A dilute three-dimensional Bose gas with a hard core

Spinless bosons fill space, with ħ = mass = 1 and a pair potential v(r) that is infinite for r < 1 and 0 beyond. We bound the ground-state energy per particle, e, in the thermodynamic limit, at the densities n = 0.0001, n = 2×10⁻⁷, n = 2×10⁻¹¹ and n = 5×10⁻¹³.

Bounds on e are rounded outwards (lower ones down, upper ones up), and the gaps between them come from the printed numbers. Each k² is rounded down.

The scattering length is a = 1. Energies marked * are in units of the dilute limit, 2πna.

Dyson's lemma. If −∇²f + vf = k²f has f > 0 and f′ ≥ 0 up to R, then integrating along rays in the other particles' Voronoi cells gives H ≥ k²X/2, where X counts the particles with a neighbour within R. The others form a packing, so their share is at most √2/(nR³) (Hales), and e ≥ k²(1 − share)/2.

From above, take such an f with f′(b) just above 0, scaled to 1 from b on. Its product over pairs has e = (n/2)∫g(v − ½∇²ln f) (Jackson–Feenberg). The bracket is nonnegative, and as f ≤ 1 the pair distribution obeys g ≤ f²/(1 − h)², with h = n∫(1 − f²). So e ≤ e₂/(1 − h)², where e₂ = (n/2)∫(f′² + vf²).

Quantity | n = 0.0001 | n = 2×10⁻⁷ | n = 2×10⁻¹¹ | n = 5×10⁻¹³
na³ | 0.000100 | 2.00×10⁻⁷ | 2.00×10⁻¹¹ | 5.00×10⁻¹³
R | 30 | 230 | 5500 | 19000
k² | 0.000118 | 2.48×10⁻⁷ | 1.8×10⁻¹¹ | 4.37×10⁻¹³
packed share | 0.5238 | 0.581 | 0.425 | 0.412
e* ≥ | 0.0447 | 0.0413 | 0.0411 | 0.0408
b | 10 | 80 | 2000 | 6000
h | 0.02646 | 0.00324 | 0.000201 | 0.0000454
e₂* | 1.13371 | 1.0152 | 1.0006 | 1.0002
e* ≤ | 1.1962 | 1.0219 | 1.0011 | 1.0003

Cells (Lieb–Yngvason). In Neumann cells of side ℓ, keep a share η of the kinetic energy, with gap Δ = ηπ²/(2ℓ²), and turn the rest into UX, with U = (1 − η)k²/2. In the constant state |0⟩ of p particles, let q be the chance that a pair is within R, and q₀ ≤ 1 its value without walls. Then ⟨X⟩ ≥ x = p(q/q₀)(1 − (1 − q₀)^(p−1)), and counting pairs gives ⟨X²⟩/⟨X⟩ ≤ w = min(p, p(p − 1)q[2 + (p − 2)(4q₀ + (p − 3)q)]/x). Since X ≥ X|0⟩⟨0|X/⟨X⟩, the cell's energy Eₚ is at least the smaller root of E² − (Δ + Uw)E + ΔUx, and E₁ = 0. If Eₚ ≥ μp − c up to a p at which Eₚ ≥ μp, superadditivity extends that to all p, and e ≥ μ − c/(nℓ³). The tables show a few p, and their x, w and Eₚ* use unrounded inputs.

n = 0.0001: ℓ = 28, R = 11, k² = 0.00267 and η = 0.46 give Δ* = 4.61, U* = 1.15 and q = 0.1561. Take μ* = 0.2499.
p | 2 | 4 | 6
x | 0.3122 | 1.438 | 2.835
w | 2.000 | 4.000 | 6.000
Eₚ* | 0.2480 | 0.9180 | 1.500
Eₚ* − μ*p | −0.2518 | −0.0816 | 0.0006
The worst of all p ≤ 6 is p = 2, so e* ≥ 0.2499 − 0.2518/2.1952, which certifies 0.135.

n = 2×10⁻⁷: ℓ = 260, R = 76, k² = 0.00000699 and η = 0.33 give Δ* = 19.2, U* = 1.86 and q = 0.07353. Take μ* = 0.4997.
p | 2 | 3 | 9 | 14
x | 0.1471 | 0.4181 | 3.712 | 7.500
w | 2.000 | 2.552 | 9.000 | 14.00
Eₚ* | 0.2318 | 0.6414 | 4.174 | 7.004
Eₚ* − μ*p | −0.7676 | −0.8577 | −0.3233 | 0.0082
The worst of all p ≤ 14 is p = 3, so e* ≥ 0.4997 − 0.8577/3.5152, which certifies 0.255.

n = 2×10⁻¹¹: ℓ = 8100, R = 1200, k² = 1.73×10⁻⁹ and η = 0.16 give Δ* = 95.8, U* = 5.78 and q = 0.01146. Take μ* = 1.0186.
p | 2 | 5 | 10 | 20 | 30
x | 0.02292 | 0.2246 | 0.9772 | 3.861 | 8.285
w | 2.000 | 2.278 | 3.249 | 7.320 | 14.67
Eₚ* | 0.11840 | 1.1539 | 4.9361 | 17.768 | 30.574
Eₚ* − μ*p | −1.9188 | −3.9391 | −5.2499 | −2.604 | 0.016
The worst of all p ≤ 30 is p = 10, so e* ≥ 1.0186 − 5.2499/10.62882, which certifies 0.524.

n = 5×10⁻¹³: ℓ = 33000, R = 3700, k² = 5.92×10⁻¹¹ and η = 0.11 give Δ* = 159, U* = 8.39 and q = 0.005187. Take μ* = 1.200.
p | 2 | 9 | 18 | 34 | 50
x | 0.01037 | 0.3659 | 1.515 | 5.303 | 11.06
w | 2.000 | 2.433 | 3.797 | 8.673 | 17.04
Eₚ* | 0.07872 | 2.761 | 11.24 | 36.13 | 61.26
Eₚ* − μ*p | −2.32128 | −8.039 | −10.36 | −4.67 | 1.26
The worst of all p ≤ 50 is p = 18, so e* ≥ 1.200 − 10.36/17.9685, which certifies 0.623.

Result | n = 0.0001 | n = 2×10⁻⁷ | n = 2×10⁻¹¹ | n = 5×10⁻¹³
e* ≥, cells reoptimized for Temple's Ux(Δ − Uw)/(Δ − Ux) | 0.102 | 0.228 | 0.507 | 0.614
best gap/upper bound | 89% | 75% | 48% | 38%